Self-gravitating matter in 3D: 9 fermions (7 up, 2 down)

In the 3D continuum, with ħ = G = m = 1, 9 fermions (7 up, 2 down) have H = Σ pᵢ²/2 − Σ 1/rᵢⱼ, with 36 pairs. Bound the lowest energy E at zero total momentum.

Final and intermediate bounds are rounded outwards (lower ones down, upper ones up). Gaps come from the printed bounds.

1. Pairs. Since Σ pᵢ² = Σ (pᵢ − pⱼ)²/9, H is 2/9 of a sum over pairs of −∇² − 9/(2r), whose lowest even and odd levels are −81/16 and −81/64. Ignoring the Pauli principle, E ≥ −8·(81/16) = −40.5.
The swaps of internal states sum to at least the total content (column − row) of the Young diagram with rows 7, 2, which is 21 − 1 = 20. So on average at least 28 pairs are odd in space, and E ≥ −(2/9)(8·(81/16) + 28·(81/64)) = −135/8 ≥ −16.88.

2. Each particle as a nucleus. Following Lévy-Leblond, H = Σᵢ Σⱼ (pⱼ²/16 − 1/(2rᵢⱼ)) over j ≠ i. For each i the other 8 are independent fermions with levels −1/n², where n = 1, 2, 3, … has 1, 4, 9, … orbitals.
For seven choices of i they fill the shells as 2, 5, 1, and Σ 1/n² = 2 + 5/4 + 1/9 = 121/36.
For two choices of i they fill the shells as 2, 4, 2, and Σ 1/n² = 2 + 4/4 + 2/9 = 29/9.
So E ≥ −(7·(121/36) + 2·(29/9)) = −1079/36 ≥ −29.98.

3. A determinant. Fill the unit oscillator's orbitals, labelled by Cartesian quanta: (0,0,0) (1,0,0) (0,1,0) (0,0,1) (2,0,0) (1,1,0) (0,2,0) for spin up; (0,0,0) (1,0,0) for spin down. The pair distribution follows from the form factors ⟨a|e^(ik·r)|b⟩, quoted without e^(−x/2), where x = k²/2. Each mode contributes the Laguerre polynomial Lₙ(y) on the diagonal, and the squared modulus (m!/n!)y^(n−m)[Lₘ^(n−m)(y)]² between m < n quanta, with y half the square of that component of k.
Averaged over directions, the square of the diagonal form factors' sum is 81 − 60x + 256x²/15 − 32x³/15 + 32x⁴/315.
Exchange removes the sum of all squared moduli, 7 + 2.6x² − 8x³/21 + 32x⁴/315 (spin up) and 2 + x²/5 (spin down).
Halving the rest, Σ⟨e^(ik·rᵢⱼ)⟩ = (36 − 30x + 107x²/15 − 92x³/105)e^(−x). By Fourier transformation, xʲe^(−x) adds to ⟨rˢ⟩ the Gaussian's value times (−s/2)(1 − s/2)…(j − 1 − s/2).
In Σ⟨1/rᵢⱼ⟩ the powers of x count as 1, 1/2, 3/4, 15/8 times √(2/π), which gives (36 − 15 + 5.35 − 23/14)·√(2/π) ≥ 19.713.
No particle can lose a quantum, so the centre of mass is in its ground state, and the relative motion has the oscillator energy 10 + 12 = 22, half of it kinetic.
The best dilation gives E ≤ −19.713²/44 ≤ −8.83. Jensen's inequality with Σ⟨rᵢⱼ²⟩ = 198 would have given only −36³/(198·44) ≤ −5.35.

Result: −16.88 ≤ E ≤ −8.83. Relative to the trial state's total binding, 8.83, the gaps are 359% (pairs), 91.2% (even and odd pairs) and 240% (Lévy-Leblond). As bosons in one Gaussian, the 9 would reach −(36·√(2/π))²/24 ≤ −34.37, so the Pauli principle costs at least 17.49.

Second case. With ħ = G = m = 1, 9 fermions (6 up, 3 down) have H = Σ pᵢ²/2 − Σ 1/rᵢⱼ, with 36 pairs.

1. Pairs. Since Σ pᵢ² = Σ (pᵢ − pⱼ)²/9, H is 2/9 of a sum over pairs of −∇² − 9/(2r), whose lowest even and odd levels are −81/16 and −81/64. Ignoring the Pauli principle, E ≥ −8·(81/16) = −40.5.
The swaps of internal states sum to at least the total content (column − row) of the Young diagram with rows 6, 3, which is 15 + 0 = 15. So on average at least 51/2 pairs are odd in space, and E ≥ −(2/9)((21/2)(81/16) + (51/2)(81/64)) = −1215/64 ≥ −18.99.

2. Each particle as a nucleus. Following Lévy-Leblond, H = Σᵢ Σⱼ (pⱼ²/16 − 1/(2rᵢⱼ)) over j ≠ i. For each i the other 8 are independent fermions with levels −1/n², where n = 1, 2, 3, … has 1, 4, 9, … orbitals.
For six choices of i they fill the shells as 2, 6, and Σ 1/n² = 2 + 6/4 = 7/2.
For three choices of i they fill the shells as 2, 5, 1, and Σ 1/n² = 2 + 5/4 + 1/9 = 121/36.
So E ≥ −(6·(7/2) + 3·(121/36)) = −373/12 ≥ −31.09.

3. A determinant. Fill the unit oscillator's orbitals, labelled by Cartesian quanta: (0,0,0) (1,0,0) (0,1,0) (0,0,1) (2,0,0) (0,2,0) for spin up; (0,0,0) (1,0,0) (0,1,0) for spin down.
Averaged over directions, the square of the diagonal form factors' sum is 81 − 54x + 13.4x² − 10x³/7 + 19x⁴/315.
Exchange removes the sum of all squared moduli, 6 + 1.8x² − 6x³/35 + 19x⁴/315 (spin up) and 3 + 8x²/15 (spin down).
Halving the rest, Σ⟨e^(ik·rᵢⱼ)⟩ = (36 − 27x + 83x²/15 − 22x³/35)e^(−x).
In Σ⟨1/rᵢⱼ⟩ the powers of x count as 1, 1/2, 3/4, 15/8 times √(2/π), which gives (36 − 27/2 + 4.15 − 33/28)·√(2/π) ≥ 20.323.
No particle can lose a quantum, so the centre of mass is in its ground state, and the relative motion has the oscillator energy 9 + 12 = 21, half of it kinetic.
The best dilation gives E ≤ −20.323²/42 ≤ −9.83. Jensen's inequality with Σ⟨rᵢⱼ²⟩ = 189 would have given only −36³/(189·42) ≤ −5.87.

Result: −18.99 ≤ E ≤ −9.83. Relative to the trial state's total binding, 9.83, the gaps are 312% (pairs), 93.2% (even and odd pairs) and 216% (Lévy-Leblond). As bosons in one Gaussian, the 9 would reach −(36·√(2/π))²/24 ≤ −34.37, so the Pauli principle costs at least 15.38.